A wire network of nine cells at flux 1/10 per square

· · · 1 ·
· 2 3 1 ·
4 5 6 7 8
6 6 6 · ·
· 9 9 · ·

Equal digits mark the unit squares of one cell, and thin wires follow the cells' outlines. With f = 1/10 flux quanta per square, bound the lowest eigenvalue λ of (−i d/ds − a)², where a is the vector potential along a wire and junctions are Kirchhoff. In a superconductor, λ sets the Little–Parks shift of Tc.

Bounds are rounded outwards (lower ones down, upper ones up). Percentages come from the printed bounds.

From the picture's lower left corner, the junctions are at A(2, 4), B(3, 4), C(1, 3), D(2, 3), E(3, 3), F(4, 3), G(0, 2), H(1, 2), I(3, 2), J(4, 2), K(1, 1), L(3, 1). A ring of length P whose flux is δ from an integer costs at least (2πδ/P)². Share out each wire's kinetic energy among rings:

cells enclosed | wires | P | flux | level | share | share×level ≥
1 | BE BF EF | 6 | 1/5 | π²/225 | 1/2 | 0.0219
2 | AC AD CD | 4 | 1/10 | π²/400 | 1/5 | 0.0049
4 | CG CH GH | 4 | 1/10 | π²/400 | 3/10 | 0.0074
8 | FJ FJ′ | 4 | 1/10 | π²/400 | 7/10 | 0.0172
9 | KL KL′ | 6 | 1/5 | π²/225 | 3/5 | 0.0263
2, 5 | AC AD CH DH | 6 | 1/5 | π²/225 | 1/5 | 0.0087
5, 6 | CD CH DE EI GH GK IL KL | 10 | 1/2 | π²/100 | 1/10 | 0.0098
6, 7 | DE DH EF FJ GH GK IJ IL KL | 12 | 1/2 | π²/144 | 1/10 | 0.0068
6, 9 | DE DH EI GH GK IL KL′ | 12 | 3/5 | π²/225 | 1/5 | 0.0087
7, 8 | EF EI FJ′ IJ | 6 | 1/5 | π²/225 | 1/10 | 0.0043
1, 7, 8 | BE BF EI FJ′ IJ | 10 | 2/5 | 4π²/625 | 1/10 | 0.0063
2, 4, 5 | AC AD CG DH GH | 8 | 3/10 | 9π²/1600 | 1/5 | 0.0111
3, 4, 6 | AB AD BE CG CH DH EI GK IL KL | 14 | 3/5 | 4π²/1225 | 1/10 | 0.0032
4, 5, 6 | CD CG DE EI GK IL KL | 10 | 3/5 | 4π²/625 | 1/10 | 0.0063
1, 2, 3, 5 | AB AC BF CH DE DH EF | 12 | 1/2 | π²/144 | 1/10 | 0.0068
1, 2, 3, 7 | AB AC BF CD DE EI FJ IJ | 12 | 1/2 | π²/144 | 1/5 | 0.0137
1, 3, 7, 8 | AB AD BF DE EI FJ′ IJ | 12 | 1/2 | π²/144 | 1/10 | 0.0068
2, 3, 4, 5 | AB AC BE CG DE DH GH | 10 | 2/5 | 4π²/625 | 1/10 | 0.0063

No wire's shares may exceed 1 in all, and each wire collects share×level from every ring through it. The phase θ is for later.

wire | cells beside it | ℓ | θ = 2πf∫x dy | share used | cost per probability
AB | 3 | 1 | 0 | 3/5 | 0.0032 + 0.0068 + 0.0137 + 0.0068 + 0.0063 = 0.0368
AC | 2 | 2 | −π/5 | 1 | 0.0049 + 0.0087 + 0.0111 + 0.0068 + 0.0137 + 0.0063 = 0.0515
AD | 2, 3 | 1 | −2π/5 | 4/5 | 0.0049 + 0.0087 + 0.0111 + 0.0032 + 0.0068 = 0.0347
BE | 1, 3 | 1 | −3π/5 | 4/5 | 0.0219 + 0.0063 + 0.0032 + 0.0063 = 0.0377
BF | 1 | 4 | −π | 1 | 0.0219 + 0.0063 + 0.0068 + 0.0137 + 0.0068 = 0.0555
CD | 2, 5 | 1 | 0 | 3/5 | 0.0049 + 0.0098 + 0.0063 + 0.0137 = 0.0347
CG | 4 | 2 | 0 | 4/5 | 0.0074 + 0.0111 + 0.0032 + 0.0063 + 0.0063 = 0.0343
CH | 4, 5 | 1 | −π/5 | 4/5 | 0.0074 + 0.0087 + 0.0098 + 0.0032 + 0.0068 = 0.0359
DE | 3, 6 | 1 | 0 | 1 | 0.0098 + 0.0068 + 0.0087 + 0.0063 + 0.0068 + 0.0137 + 0.0068 + 0.0063 = 0.0652
DH | 5, 6 | 2 | −2π/5 | 1 | 0.0087 + 0.0068 + 0.0087 + 0.0111 + 0.0032 + 0.0068 + 0.0063 = 0.0516
EF | 1, 7 | 1 | 0 | 4/5 | 0.0219 + 0.0068 + 0.0043 + 0.0068 = 0.0398
EI | 6, 7 | 1 | −3π/5 | 1 | 0.0098 + 0.0087 + 0.0043 + 0.0063 + 0.0032 + 0.0063 + 0.0137 + 0.0068 = 0.0591
FJ | 7, 8 | 1 | −4π/5 | 1 | 0.0172 + 0.0068 + 0.0137 = 0.0377
FJ′ | 8 | 3 | −π | 1 | 0.0172 + 0.0043 + 0.0063 + 0.0068 = 0.0346
GH | 4, 6 | 1 | 0 | 1 | 0.0074 + 0.0098 + 0.0068 + 0.0087 + 0.0111 + 0.0063 = 0.0501
GK | 6 | 2 | 0 | 3/5 | 0.0098 + 0.0068 + 0.0087 + 0.0032 + 0.0063 = 0.0348
IJ | 7 | 1 | 0 | 3/5 | 0.0068 + 0.0043 + 0.0063 + 0.0137 + 0.0068 = 0.0379
IL | 6 | 1 | −3π/5 | 3/5 | 0.0098 + 0.0068 + 0.0087 + 0.0032 + 0.0063 = 0.0348
KL | 6, 9 | 2 | 0 | 1 | 0.0263 + 0.0098 + 0.0068 + 0.0032 + 0.0063 = 0.0524
KL′ | 9 | 4 | 2π/5 | 4/5 | 0.0263 + 0.0087 = 0.0350

The cheapest wire bounds the whole, so λ ≥ 0.0343, set by CG. From above, London's trial state has constant modulus. If its phase winds (0, 0, 0, 0, 0, 1, 0, 0, 0) times around the cells, its loop currents 2πj obey Kirchhoff's equations, with lengths as resistances and winding − flux as the source:

6j₁ − j₃ − j₇ = −1/5
4j₂ − j₃ − j₅ = −1/10
−j₁ − j₂ + 4j₃ − j₆ = −1/10
4j₄ − j₅ − j₆ = −1/10
−j₂ − j₄ + 4j₅ − 2j₆ = −1/10
−j₃ − j₄ − 2j₅ + 10j₆ − j₇ − 2j₉ = 1 − 2/5
−j₁ − j₆ + 4j₇ − j₈ = −1/10
−j₇ + 4j₈ = −1/10
−2j₆ + 6j₉ = −1/5

Thus j ≈ (−0.04466, −0.03785, −0.03455, −0.01813, −0.01684, 0.04431, −0.03343, −0.03336, −0.01856), and Σj×(right side) ≈ 0.056646. Times 4π², over the total length 33, this gives λ ≤ 0.06777. The windings (0, 0, 0, 0, 0, 0, 0, 0, 0) give the next-lowest value, 0.1340.

Solving on each wire gives an exact count. The levels below k² number Σ⌊kℓ/π⌋ plus the negative pivots of the Hermitian matrix with diagonal Σ cot kℓ and off-diagonals −Σexp(iθ)/sin kℓ.

Here every kℓ is below π, so only the pivots count.

k | pivots, A to L | count
0.2564 | 9.40, 6.58, 10.6, 8.94, 10.2, 7.31, 6.84, 2.53, 9.07, 2.24, 2.44, 0.0037 | 0
0.2565 | 9.40, 6.58, 10.6, 8.93, 10.2, 7.30, 6.84, 2.53, 9.07, 2.24, 2.44, −0.0028 | 1

The count gives 0.065740 ≤ λ ≤ 0.065793. The rings reach 52% of that upper bound, and London's exceeds it by 3.0%.

The three methods at this and other fields:

flux f | rings' bound, best shares | λ | London's bound | windings
1/12 | 0.0333 | 0.0617 to 0.0618 | 0.0666 | (0, 0, 0, 0, 0, 1, 0, 0, 0)
1/10 | 0.0362 | 0.065740 to 0.065793 | 0.0678 | (0, 0, 0, 0, 0, 1, 0, 0, 0)
1/6 | 0.0503 | 0.127 to 0.128 | 0.147 | (0, 0, 0, 0, 0, 1, 0, 0, 0)
1/4 | 0.0816 | 0.231 to 0.232 | 0.260 | (1, 0, 0, 0, 0, 1, 0, 0, 1)
1/3 | 0.0385 | 0.180 to 0.181 | 0.320 | (1, 0, 0, 0, 1, 1, 0, 0, 1)
5/12 | 0.0450 | 0.122 to 0.123 | 0.364 | (1, 1, 0, 0, 0, 2, 0, 1, 1)
1/2 | 0.0378 | 0.0986 to 0.0987 | 0.341 | (1, 0, 1, 0, 1, 2, 0, 1, 1)